The form factor and mean inverse radius of the relative motion of two trapped electrons, for l = 0

One particle moves in the 3D continuum with H = −½∇² + V, where V = 1/(2r) + r²/2. Its lowest state with angular momentum l = 0 is ψ, with energy E₀. Enclose the form factor F = ⟨sin(qr)/(qr)⟩ at q = 1 and the mean inverse radius ⟨1/r⟩, using trial functions that are exp(−κr) times a polynomial of n terms. Bounds are rounded outwards. Widths are taken from the printed bounds; other table entries, intermediate steps and diagnostics use unrounded values.

The bound τ is rounded up, except where it multiplies another number. The table's energies E are rounded up too.

Dropping the repulsion leaves an oscillator, so the second l = 0 level is at least β = 7/2.

Take the radial trial function φ = (1 + 3r)g, with g = exp(−7r/4). Averages over the density g²r² are [rᵏ] = (k + 2)!/(2×(7/2)ᵏ). Hφ = hg, with h = −3/(4r) + 335/32 − 147r/32 + r²/2 + 3r³/2. The squared norm is 1 + 36/7 + 432/49 = 733/49, while [(1 + 3r)h] = −21/16 + 263/32 + 1287/56 − 1275/98 + 1440/343 + 25920/2401 = 2448785/76832 ≈ 31.8719 and [h²] ≈ 75.0217. So E ≈ 2.1306, which before rounding leaves the variance σ² ≈ 0.47566. By Temple and Eckart, φ's angle to ψ has tan θ ≤ τ = σ/(β − E) = 0.68968/1.3694 ≈ 0.50364.

Expanding ⟨ψ|A|φ⟩ about either state shows that their means differ by at most τ(Δ + Δ_ψ), where Δ and Δ_ψ are the standard deviations of A in φ and ψ. For A = sin(r)/(r), φ has ⟨A⟩ ≈ 0.7169 and ⟨A²⟩ ≈ 0.56522, so Δ = 0.2266. The gap limits ψ's spread: Aψ's excited part has the energy ½⟨A′²⟩, so Δ_ψ² ≤ ⟨A′²⟩/(2(β − E)) ≤ 0.3022², as |A′| ≤ 1/2. So ⟨A⟩ ≤ 0.7169 + 0.5036×(0.2266 + 0.3022) ≈ 0.984, and likewise ⟨A⟩ ≥ 0.450.

For A = 1/r, φ has ⟨A⟩ = 3031/2932 ≈ 1.034 and ⟨A²⟩ = 10045/5864, so Δ = 0.8027. As V ≥ 0, the kinetic energy obeys T ≤ H, and Hardy's 1/r² ≤ 8T gives Δ_ψ² ≤ 17.04 − ⟨A⟩² ≤ 4.118², with the lower bound found next. So ⟨A⟩ ≤ 1.034 + 0.5036×(0.8027 + 4.118) ≈ 3.52. From below, A ≥ 0 is enough (Weinhold): ⟨A⟩ ≥ ⟨ψ|A|φ⟩²/1.034 ≥ (1.034 − 0.5036×0.8027)²/(1.034(1 + τ²)) ≈ 0.3057.

Each row takes the round κ with the least τ, in a range set by a numerical estimate of ⟨r⟩, with round coefficients up to n = 2 and Ritz vectors beyond, all evaluated in exact rationals. The times leave out the search:
n | κ | ms | E | σ | τ | F in φ | in ψ | ⟨1/r⟩ in φ | in ψ
1 | 6/5 | 0.3 | 2.36167 | 1.91 | 1.69 | 0.7260 | [−0.26, 1.00] | 1.200 | [0.0, 10.6]
2 | 7/4 | 0.8 | 2.13060 | 0.690 | 0.504 | 0.7169 | [0.450, 0.984] | 1.034 | [0.30, 3.52]
3 | 7/3 | 1 | 2.06370 | 0.440 | 0.306 | 0.7270 | [0.574, 0.880] | 0.9971 | [0.56, 2.44]
4 | 3 | 1 | 2.03731 | 0.231 | 0.158 | 0.7373 | [0.662, 0.813] | 0.9953 | [0.77, 1.73]
6 | 3 | 3 | 2.02934 | 0.0616 | 0.0420 | 0.7412 | [0.721, 0.761] | 0.9943 | [0.93, 1.19]
8 | 4 | 3 | 2.02896 | 0.0205 | 0.0140 | 0.7415 | [0.735, 0.748] | 0.9942 | [0.975, 1.059]
12 | 4 | 6 | 2.02894 | 0.00149 | 0.00102 | 0.74151 | [0.74103, 0.74198] | 0.9942 | [0.9928, 0.9989]

The last intervals are 0.13% and 0.61% of their middles wide. Finite differences (uncertified) give F = 0.7415 and ⟨1/r⟩ = 0.9942, and the rest of the spectrum from 3.95, so β keeps 77% of the gap. The worked φ's true tan θ is 0.16, against 0.51. For F, the true Δ_ψ is 0.172, against the last row's bound of 0.292.